Borromean windows of ABCD and its parts, in exponential wells

Particles move in the three-dimensional continuum at zero total momentum, with H = Σkᵢpᵢ² + gΣxᵢⱼ v(rᵢⱼ), p = −i∇ and v(r) = −exp(−r). Here k = ħ²/2m is 1 for A, 1/4 for B, 1/5 for C and 1/10 for D, and x is 1 for AB, 0.96 for AC, 0.62 for AD, 0.36 for BC, 0.28 for BD and 0 for CD. For ABC, ABD, ACD, BCD and ABCD, numbered as written, bound the critical g above which H has negative spectrum. Which can be bound while none of their parts is?

Bounds are rounded outwards (lower ones down, upper ones up), which can only narrow a proved window. The table's ratios come from the printed bounds, and are also rounded outwards.

Counting nodes at zero energy shows that p² + gv first binds at g₀ ∈ [1.4457, 1.4458]. So a pair binds at g₀(kᵢ + kⱼ)/x, which is in [1.807, 1.808] for AB, [1.807, 1.808] for AC, [2.564, 2.566] for AD, [1.807, 1.808] for BC and [1.807, 1.808] for BD.
If the kinetic energy T is at least Σaᵢⱼpᵢⱼ², with each pᵢⱼ conjugate to rᵢⱼ, then H ≥ 0 for g ≤ g₀ min(a/x). The naive shares (kᵢ + kⱼ)/(number of bodies − 1) drop each pair's overall motion, and Hall and Post's (kᵢ + kⱼ)(mᵢ + mⱼ)/Σm do not. Better still, take a simplex with squared edges Dᵢⱼ, put (Dⱼₗ − Dᵢₗ)/2Dᵢⱼ of each spectator's pₗ into pᵢⱼ, match T whenever pᵢ = −pⱼ and the rest vanish, and tune D until a is nearly proportional to x. Shares and their equations are exact rationals, used unrounded, and decimals of a/x are rounded down. In the other direction, a trial state has negative energy above g = ⟨T⟩/⟨−Σxv⟩.

ABC. For AB, AC and BC, the naive a/x = (5/8, 5/8, 5/8) gives 0.903, and Hall and Post's (5/8, 3/4, 9/8) gives 0.903. Edges D₁₂ = 35, D₁₃ = 34 and D₂₃ = 22 give p₁₂ = (p₁ − p₂)/2 − (6/35)p₃, p₁₃ = (p₁ − p₃)/2 − (13/68)p₂ and p₂₃ = (p₂ − p₃)/2 − (1/44)p₁. Matching needs
a₁₂ + 0.4777 a₁₃ + 0.2732 a₂₃ ≈ 1.25
0.4508 a₁₂ + a₁₃ + 0.2278 a₂₃ ≈ 1.2
0.1080 a₁₂ + 0.0954 a₁₃ + a₂₃ ≈ 0.45
so T ≈ 0.8018 p₁₂² + 0.7725 p₁₃² + 0.2898 p₂₃². Now a/x ≥ (0.8017, 0.8047, 0.8048), and nothing binds up to 1.159. A Gaussian with ⟨r²⟩ ≈ (16.6, 16.2, 11.1) has ⟨T⟩ ≤ 0.2751 and ⟨Σxv⟩ ≤ −0.1560, so its energy is negative from g = 1.764.

ABD. For AB, AD and BD, the naive a/x = (5/8, 0.8870, 5/8) gives 0.903, and Hall and Post's (5/12, 1.301, 7/6) gives only 0.602. Edges D₁₂ = 136, D₁₃ = 136 and D₂₃ = 72 give p₁₂ = (p₁ − p₂)/2 − (4/17)p₃, p₁₃ = (p₁ − p₃)/2 − (4/17)p₂ and p₂₃ = (p₂ − p₃)/2. Matching needs
a₁₂ + 0.5407 a₁₃ + (1/4) a₂₃ ≈ 1.25
0.5407 a₁₂ + a₁₃ + (1/4) a₂₃ ≈ 1.1
0.0701 a₁₂ + 0.0701 a₁₃ + a₂₃ ≈ 0.35
so T ≈ 0.8856 p₁₂² + 0.5590 p₁₃² + 0.2488 p₂₃². Now a/x ≥ (0.8855, 0.9016, 0.8884), and nothing binds up to 1.280. A Gaussian with ⟨r²⟩ ≈ (16.8, 17.2, 10.0) has ⟨T⟩ ≤ 0.2476 and ⟨Σxv⟩ ≤ −0.1262, so its energy is negative from g = 1.962.

ACD. For AC and AD, the naive a/x = (5/8, 0.8870) gives 0.903, and Hall and Post's (15/32, 1.219) gives only 0.677. Edges D₁₂ = 24, D₁₃ = 31 and D₂₃ = 24 give p₁₂ = (p₁ − p₂)/2 − (7/48)p₃, p₁₃ = (p₁ − p₃)/2 and p₂₃ = (p₂ − p₃)/2 + (7/48)p₁. Matching needs
a₁₂ + (1/4) a₁₃ + 0.1254 a₂₃ ≈ 1.2
0.4171 a₁₂ + a₁₃ + 0.4171 a₂₃ ≈ 1.1
0.1254 a₁₂ + (1/4) a₁₃ + a₂₃ ≈ 0.3
so T ≈ 1.033 p₁₂² + 0.6678 p₁₃² + 0.003518 p₂₃². Now a/x ≥ (1.075, 1.077), and nothing binds up to 1.554. A Gaussian with ⟨r²⟩ ≈ (14.0, 17.3, 13.6) has ⟨T⟩ ≤ 0.2531 and ⟨Σxv⟩ ≤ −0.1072, so its energy is negative from g = 2.362.

BCD. For BC and BD, the naive a/x = (5/8, 5/8) gives 0.903, and Hall and Post's (0.5921, 35/38) gives only 0.855. Edges D₁₂ = 40, D₁₃ = 31 and D₂₃ = 46 give p₁₂ = (p₁ − p₂)/2 + (3/16)p₃, p₁₃ = (p₁ − p₃)/2 + (3/31)p₂ and p₂₃ = (p₂ − p₃)/2 − (9/92)p₁. Matching needs
a₁₂ + 0.1626 a₁₃ + 0.3574 a₂₃ ≈ 0.45
0.0977 a₁₂ + a₁₃ + 0.1617 a₂₃ ≈ 0.35
0.4727 a₁₂ + 0.3561 a₁₃ + a₂₃ ≈ 0.3
so T ≈ 0.3992 p₁₂² + 0.3109 p₁₃² + 0.0005630 p₂₃². Now a/x ≥ (1.109, 1.110), and nothing binds up to 1.603. A Gaussian with ⟨r²⟩ ≈ (16.1, 14.0, 19.5) has ⟨T⟩ ≤ 0.1060 and ⟨Σxv⟩ ≤ −0.04359, so its energy is negative from g = 2.432.

ABCD. For AB, AC, AD, BC and BD, the naive a/x = (5/12, 5/12, 0.5913, 5/12, 5/12) gives 0.602, and Hall and Post's (5/16, 3/8, 0.9758, 9/16, 7/8) gives only 0.451. Edges D₁₂ = 135, D₁₃ = 139, D₁₄ = 144, D₂₃ = 95, D₂₄ = 90 and D₃₄ = 106 give p₁₂ = (p₁ − p₂)/2 − (22/135)p₃ − (1/5)p₄, p₁₃ = (p₁ − p₃)/2 − (20/139)p₂ − (19/139)p₄, p₁₄ = (p₁ − p₄)/2 − (5/32)p₂ − (11/96)p₃, p₂₃ = (p₂ − p₃)/2 + (2/95)p₁ + (8/95)p₄, p₂₄ = (p₂ − p₄)/2 + (1/20)p₁ + (11/180)p₃ and p₃₄ = (p₃ − p₄)/2 + (5/212)p₁ − (5/212)p₂. Matching needs
a₁₂ + 0.4146 a₁₃ + 0.4307 a₁₄ + 0.2294 a₂₃ + 0.2025 a₂₄ + 0.0022 a₃₄ ≈ 1.25
0.4395 a₁₂ + a₁₃ + 0.3777 a₁₄ + 0.2715 a₂₃ + 0.00012 a₂₄ + 0.2270 a₃₄ ≈ 1.2
0.49 a₁₂ + 0.4054 a₁₃ + a₁₄ + 0.0040 a₂₃ + 0.3025 a₂₄ + 0.2741 a₃₄ ≈ 1.1
0.1136 a₁₂ + 0.1268 a₁₃ + 0.0017 a₁₄ + a₂₃ + 0.1926 a₂₄ + 0.2741 a₃₄ ≈ 0.45
0.09 a₁₂ + (5.2×10⁻⁵) a₁₃ + 0.1182 a₁₄ + 0.1729 a₂₃ + a₂₄ + 0.2270 a₃₄ ≈ 0.35
0.0014 a₁₂ + 0.1320 a₁₃ + 0.1485 a₁₄ + 0.3413 a₂₃ + 0.3148 a₂₄ + a₃₄ ≈ 0.3
so T ≈ 0.6924 p₁₂² + 0.6649 p₁₃² + 0.4313 p₁₄² + 0.2486 p₂₃² + 0.1934 p₂₄² + 0.001483 p₃₄². Now a/x ≥ (0.6924, 0.6926, 0.6956, 0.6906, 0.6905), and nothing binds up to 0.998. A Gaussian with ⟨r²⟩ ≈ (16.1, 16.5, 17.3, 11.8, 11.4, 13.1) has ⟨T⟩ ≤ 0.3292 and ⟨Σxv⟩ ≤ −0.2165, so its energy is negative from g = 1.521.

Sums of correlated Gaussians (their number and time in brackets) give upper bounds. The last column is the critical g relative to the g at which one of the cluster's pairs first binds, so it is at most 1.
cluster | critical g ≥ | ≤, small basis | ≤, large basis | ratio
ABC | 1.159 | 1.420 (8, 0.2 s) | 1.398 (32, 1.0 s) | [0.641, 0.774]
ABD | 1.280 | 1.564 (8, 0.2 s) | 1.539 (32, 1.1 s) | [0.707, 0.852]
ACD | 1.554 | 1.833 (8, 0.2 s) | 1.805 (32, 0.8 s) | [0.859, 0.999]
BCD | 1.603 | 1.815 (8, 0.2 s) | 1.767 (32, 0.8 s) | [0.886, 0.978]
ABCD | 0.998 | 1.290 (10, 0.3 s) | 1.269 (48, 3.2 s) | [0.551, 0.703]
ABC is bound with no bound part for 1.398 < g ≤ 1.807. ABD is bound with no bound part for 1.539 < g ≤ 1.807. ACD is bound with no bound part for 1.805 < g ≤ 1.807. BCD is bound with no bound part for 1.767 < g ≤ 1.807. ABCD has negative spectrum before any pair does, but ABC is only excluded up to 1.159, so which of them binds first is undecided.